Josephson array at offset charge 1/2 on the triangular tube: moment bootstrap

On the infinite triangular tube (three legs, joined by a triangle of rungs at every step), each site has a phase θ and an integer charge n = −i∂/∂θ. A site has 2 leg bonds and 2 rung bonds. With ν = n − 1/2 and θ_ij = θ_i − θ_j,
H = ½ Σ ν_i² − 0.05 Σ_leg cos θ_ij − 0.025 Σ_rung cos θ_ij.
Bound the ground-state energy per site, e.

Bounds and proved ranges are rounded outwards (lower ends down, upper ends up). Gaps come from the rounded bounds.

A first lower bound is an uncertainty relation. Let C + iS = 0.05 Σ_leg exp i(θ − θ_j) + 0.025 Σ_rung exp i(θ − θ_j) around a site, so that C² + S² ≤ 0.0225. For A = ν − i(0.9)S, A†A ≥ 0 reads ν² ≥ 0.9C − 0.81S². A site's energy is at least ½ν² − ½C ≥ 0.405C² − 0.05C − 0.0091125, so e ≥ −0.011. Using instead ν² ≥ 1/4 and C ≤ 0.15 gives 0.05.

Trial states give the upper bounds 0.10480 from a mean-field product with ⟨n⟩ = 0.50 and |⟨exp iθ⟩| = 0.54; 0.10348 from a product of clusters of 4 sites; 0.10357, 0.10272, 0.10241 and 0.10231 from matrix-product states of bond dimension 2, 4, 8 and 12.

The bootstrap works with the moments of a large periodic lattice's ground state, which stays a ground state when averaged over the space group, complex conjugation, the global phase and (θ, ν) → (−θ, −ν). Let 1 be a neighbour of site 0 across a leg bond and 2 be a neighbour across a rung bond, with a prime for another such neighbour, and average over the choices. Products are Weyl-ordered. Then
e = ½⟨ν²⟩ − 0.05⟨cos(θ₀ − θ₁)⟩ − 0.025⟨cos(θ₀ − θ₂)⟩.
Minimizing this under constraints that the ground state obeys gives a lower bound. For any operators O, the matrix ⟨O†O′⟩ is positive (positivity), and ⟨[H, O]⟩ = 0 (stationarity). As no O can lower the energy, the matrix G(O, O′) = ½⟨O†[H, O′] + O′†[H, O]⟩ is positive too (stability). For example,
⟨[H, ν₀ exp i(θ₀ − θ₁)]⟩ = −0.025 − 0.025⟨cos(θ₁ − θ₁′)⟩ − 0.025⟨cos(θ₁ − θ₂)⟩ − ⟨ν₀ν₁ cos(θ₀ − θ₁)⟩ + ⟨ν₀² cos(θ₀ − θ₁)⟩ + 0.025⟨cos(2θ₀ − 2θ₁)⟩ + 0.025⟨cos(2θ₀ − θ₁ − θ₁′)⟩ + 0.025⟨cos(2θ₀ − θ₁ − θ₂)⟩ = 0
⟨[H, ν₀ exp i(θ₀ − θ₂)]⟩ = −0.0125 − 0.05⟨cos(θ₁ − θ₂)⟩ − 0.0125⟨cos(θ₂ − θ₂′)⟩ − ⟨ν₀ν₂ cos(θ₀ − θ₂)⟩ + ⟨ν₀² cos(θ₀ − θ₂)⟩ + 0.0125⟨cos(2θ₀ − 2θ₂)⟩ + 0.05⟨cos(2θ₀ − θ₁ − θ₂)⟩ + 0.0125⟨cos(2θ₀ − θ₂ − θ₂′)⟩ = 0
G(ν, ν) = 0.05⟨cos(θ₀ − θ₁)⟩ + 0.025⟨cos(θ₀ − θ₂)⟩
G(exp(iθ), exp(iθ)) = 1/2
G(ν exp(iθ), ν exp(iθ)) = 1/8 + (3/2)⟨ν²⟩ + 0.05⟨cos(θ₀ − θ₁)⟩ + 0.025⟨cos(θ₀ − θ₂)⟩
G(exp(iθ), ν exp(iθ)) = 1/4 + ⟨ν²⟩

The first rung is positivity for the operators 1, ν₀, and ν_j and exp ±iθ_0j for the 4 neighbours j of site 0. Later rungs add stationarity and stability, which grow with the moments in use, and these groups of operators (not counting any that the first rung has):
phases (29 operators): exp iθ within five steps
far (58 operators): ν and exp iθ_ij on bonds with an end within two steps
two-step (24 operators): exp iθ_ik for two-step paths ijk that contain site 0
doubles (44 operators): exp 2iθ_ij on bonds at site 0, and exp ±i(θ_ji + θ_jk) for paths ijk that contain site 0
kicks (26 operators): exp iθ_i times 1, ν_i, ν_j or exp iθ_ij on the same bonds
currents (16 operators): ν_i exp ±iθ_ij there
integers: ⟨O†N(N − 1)O′⟩ is positive for phase factors O, as N = n₀ or n₀ + n_j is a whole number
Each dual certificate is checked in interval arithmetic. Its residual is controlled by a priori bounds from ⟨ν²⟩ ≤ 0.41, which holds because e is at most the energy of n = 0.

Each row keeps the earlier constraints. Where there was a choice, the first column shows the gap that each candidate would leave, and the best was taken. Gaps to 0.10231 are relative to the best trial state's gain over the state n = 0, which is 1/8 − 0.10231 = 0.02269.
gap if added | added | moments | largest matrix | e ≥ | gap | seconds (other candidates excluded)
– | first rung | 14 | 14 | −0.00628 | 479% | 0.02
phases 479%, far 476%, two-step 467%, doubles 466%, kicks 459%, currents 459%, integers 103%, stationarity 479%, stability 479% | integers | 72 | 14 | 0.07885 | 103% | 0.03
phases 103%, far 96%, two-step 90%, doubles 80%, kicks 36%, currents 42%, stationarity 103%, stability 103% | kicks | 88 | 26 | 0.09418 | 36% | 0.05
phases 22%, far 36%, two-step 36%, doubles 36%, currents 32%, stationarity 35%, stability 35% | phases | 132 | 50 | 0.09740 | 22% | 0.09
far 22%, two-step 22%, doubles 22%, currents 17%, stationarity 22%, stability 22% | currents | 135 | 50 | 0.09834 | 17% | 0.1
far 17%, two-step 17%, doubles 17%, stationarity 17%, stability 17% | two-step | 278 | 54 | 0.09844 | 17% | 0.2
far 17%, doubles 17%, stationarity 17%, stability 17% | stability | 538 | 54 | 0.09845 | 17% | 0.7
far 17%, doubles 17%, stationarity 17% | stationarity | 538 | 54 | 0.09850 | 17% | 0.6
far 17%, doubles 17% | doubles | 689 | 98 | 0.09852 | 17% | 1
– | far | 954 | 154 | 0.09855 | 17% | 4
The last rung has 96 stationarity equations. Its gap is 458% without integers, 19% without kicks, 18% without phases and still 17% without any one of currents, stability, two-step, stationarity, doubles or far.

Some optimal moments of the first and last rungs follow. They are uncertified, and quantities at an optimum use their unrounded values. Extremizing a moment on the last rung, with the energy held below the best trial state's, proves a range for it. A dash marks a first-rung moment that isn't in e.
moment | first rung | last rung | proved range
⟨ν²⟩ | 0.012 | 0.253 | 0.250 to 0.264
⟨cos(θ₀ − θ₁)⟩ | 0.17 | 0.39 | 0.26 to 0.43
⟨cos(θ₀ − θ₂)⟩ | 0.15 | 0.34 | 0.12 to 0.42
⟨ν₀ν₁⟩ | – | −0.07 | −0.16 to 0.07
⟨cos(2θ₀ − 2θ₁)⟩ | – | −0.011 | −0.038 to 0.055
At the last optimum, G(exp(iθ), ν exp(iθ))² ≤ G(exp(iθ), exp(iθ)) G(ν exp(iθ), ν exp(iθ)) reads 0.503² ≤ 0.500 × 0.532. In all, 0.09855 ≤ e ≤ 0.10231.

With integers, kicks, phases, currents and two-step added, at other Josephson couplings:
factor | e ≥ | trial state's e | ⟨ν²⟩
1/4 | 0.1186 | 0.1197 | 0.2499 to 0.2535
1/2 | 0.1120 | 0.1141 | 0.2499 to 0.2582
2 | 0.0687 | 0.0762 | 0.249 to 0.305
4 | 0.0001 | 0.015 | 0.25 to 0.39